Order of two Bloch levels at k = (1/2, 1/2, 0) in a body-centred tetragonal lattice with space group I4cm

A particle in the infinite continuum has H = −∇² + V, with

V = −1.5 C₁ + 2.5 C₂
C₁ = sin 2z
C₂ = sin 2x sin y cos z − sin x sin 2y cos z

The coordinates are the phases bᵢ·r of the conventional cell's reciprocal basis, so ∇² = ∂x² + ∂y² + 0.75∂z², with energies in units of ħ²b₁²/2m. Reciprocal vectors G = (h, j, l) have integer entries with h + j + l even, and |G|² = h² + j² + 0.75l².

At Bloch vector k = (1/2, 1/2, 0), sector A is even under (x, y, z) → (−y, −x, z + π) and (y, x, z + π). Sector B is odd under (−y, −x, z + π) and (−x, −y, z). Bound their lowest levels, E_A and E_B, and Δ = E_B − E_A.

Bounds are rounded outwards (lower ones down, upper ones up), and each term in a sum's upper bound is rounded up. Percentages, and bounds on Δ for this V, come from the printed numbers.

Term by term V ≥ −(1.5×1 + 2.5×2) = −6.5, and subdividing the cell proves V ≥ v = −4.65.

Sector A has symmetrized waves of kinetic energy 0.5, 2.5, 3.25, …, of which five are needed.

function | kinetic energy t | mean square
f₁ = cos(x/2 + y/2) | 0.5 | 1/2
f₂ = cos(3x/2 + y/2) cos z − cos(x/2 + 3y/2) cos z | 3.25 | 1/2
f₃ = cos(x/2 + y/2) sin 2z | 3.5 | 1/4
f₄ = cos(5x/2 − y/2) cos z − cos(x/2 − 5y/2) cos z | 7.25 | 1/2
f₅ = cos(5x/2 + 3y/2) cos z − cos(3x/2 + 5y/2) cos z | 9.25 | 1/2

C₁f₁ = f₃
C₂f₁ = −(1/4) f₂ + (1/4) f₄ − (1/4) f₅
Vf₁ = −0.625 f₂ − 1.5 f₃ + 0.625 f₄ − 0.625 f₅

So f₁ has energy θ = 0.5, and squared couplings (after normalization) w₂ = 0.625² = 0.390625, w₃ = 1.5²/2 = 1.125, w₄ = 0.625² = 0.390625 and w₅ = 0.625² = 0.390625. W = V − v is nonnegative with mean 4.65 in f₁, so Cauchy–Schwarz gives W ≥ |Wf₁⟩⟨Wf₁|/⟨f₁, Wf₁⟩ (Aronszajn). This rank-one term lifts the lowest level of −∇² + v from −4.15 to at least E, for any E between that and the next level, −2.15, at which Σ w/(t + v − E) ≤ 4.65²/(E + 4.15) − 4.65. At E = −2.16 the left side is 0.390625/0.76 + 1.125/1.01 + 0.390625/4.76 + 0.390625/6.76 ≤ 0.514 + 1.114 + 0.083 + 0.058 = 1.769 and the right is at least 6.215, so E_A ≥ −2.16. V averages 0 in f₃, so f₁ + u f₃ has energy (0.5 − 1.5 u + 1.75 u²)/(1 + 0.5 u²), and u = 0.45 gives E_A ≤ 0.17.

Sector B starts at t = 0.5, 1.25, 1.25, …, of which six are needed.

function | t | mean square
g₁ = sin(x/2 + y/2) | 0.5 | 1/2
g₂ = sin(3x/2 + y/2) cos z − sin(x/2 + 3y/2) cos z | 3.25 | 1/2
g₃ = sin(x/2 + y/2) sin 2z | 3.5 | 1/4
g₄ = sin(3x/2 − 3y/2) cos z | 5.25 | 1/4
g₅ = sin(5x/2 − y/2) cos z + sin(x/2 − 5y/2) cos z | 7.25 | 1/2
g₆ = sin(5x/2 + 3y/2) cos z − sin(3x/2 + 5y/2) cos z | 9.25 | 1/2

C₁g₁ = g₃
C₂g₁ = (1/4) g₂ − (1/2) g₄ + (1/4) g₅ − (1/4) g₆
Vg₁ = 0.625 g₂ − 1.5 g₃ − 1.25 g₄ + 0.625 g₅ − 0.625 g₆

Here θ = 0.5, and w₂ = 0.625² = 0.390625, w₃ = 1.5²/2 = 1.125, w₄ = 1.25²/2 = 0.78125, w₅ = 0.625² = 0.390625 and w₆ = 0.625² = 0.390625. Now W has mean 4.65, and E = −3.41 lies between −4.15 and −3.4. The sum is 0.390625/2.01 + 1.125/2.26 + 0.78125/4.01 + 0.390625/6.01 + 0.390625/8.01 ≤ 0.195 + 0.498 + 0.195 + 0.065 + 0.049 = 1.002, against 4.65²/0.74 − 4.65 ≥ 24.569, so E_B ≥ −3.41. V averages 0 in g₃, so g₁ + u g₃ has energy (0.5 − 1.5 u + 1.75 u²)/(1 + 0.5 u²), and u = 0.45 gives E_B ≤ 0.17.

So far −3.58 ≤ Δ ≤ 2.33, which leaves the order open. Now let P project on a sector's n functions of least kinetic energy, listed above or not. Ritz's upper bound ignores the rest. Schur's lower bound keeps the couplings to them, but lowers V to −4.65 among them. Aronszajn's lowers W = V + 4.65 ≥ 0 to WP(PWP)⁻¹PW, and also bounds the second level, which Temple's inequality needs.

sector | n | Ritz (upper) | Schur | Aronszajn | Temple | (upper − best lower)/splitting | time
A | 1 | 0.50 | −2.16 | −2.16 | no bound | 2152% | 4 ms
A | 4 | 0.34 | −1.77 | −1.52 | no bound | 1505% | 15 ms
A | 9 | 0.01 | −0.31 | −0.27 | −0.89 | 226% | 10 ms
A | 21 | −0.124 | −0.157 | −0.154 | −0.313 | 24% | 10 ms
A | 49 | −0.1450 | −0.1467 | −0.1466 | −0.1630 | 1.3% | 32 ms
A | 108 | −0.146300 | −0.146339 | −0.146338 | −0.147031 | 0.031% | 51 ms
A | 239 | −0.14633405 | −0.14633413 | −0.14633414 | −0.14633656 | 6.5×10⁻⁵% | 0.2 s
B | 1 | 0.50 | −3.41 | −3.41 | no bound | 3163% | 5 ms
B | 3 | 0.50 | −2.31 | −2.19 | no bound | 2176% | 5 ms
B | 8 | 0.03 | −0.94 | −0.71 | no bound | 599% | 5 ms
B | 18 | −0.18 | −0.33 | −0.32 | −77.75 | 113% | 7 ms
B | 41 | −0.261 | −0.273 | −0.273 | −0.951 | 9.7% | 18 ms
B | 96 | −0.26971 | −0.27001 | −0.27000 | −0.30166 | 0.23% | 28 ms
B | 217 | −0.26995756 | −0.26995840 | −0.26995839 | −0.27013305 | 0.00067% | 0.1 s

Hence −0.12362434 ≤ Δ ≤ −0.12362343, and B is lower. Among all the levels at this k (uncertified), E_A is band 2 and E_B is band 1.

First-order perturbation theory gives Δ = 0, missing the splitting. Second order gives 0.5 − 0.390625/2.75 − 1.125/3 − 0.390625/6.75 − 0.390625/8.75 ≈ −0.1196 for A, which is provably too high, by about 22% of |Δ|. For B it gives 0.5 − 0.390625/2.75 − 1.125/3 − 0.78125/4.75 − 0.390625/6.75 − 0.390625/8.75 ≈ −0.2840, which is provably too low, by about 11% of |Δ|.

With λV in place of V, the two unrounded second-order sums predict Δ ≈ −0.16447 λ².

λ | predicted | certified Δ
−1 | −0.164 | [−0.124, −0.123]
0.25 | −0.0103 | [−0.0102, −0.0101]
0.5 | −0.0411 | [−0.0391, −0.0390]
1 | −0.164 | [−0.124, −0.123]
2 | −0.658 | [−0.159, −0.158]
4 | −2.63 | [−0.0561, −0.0558]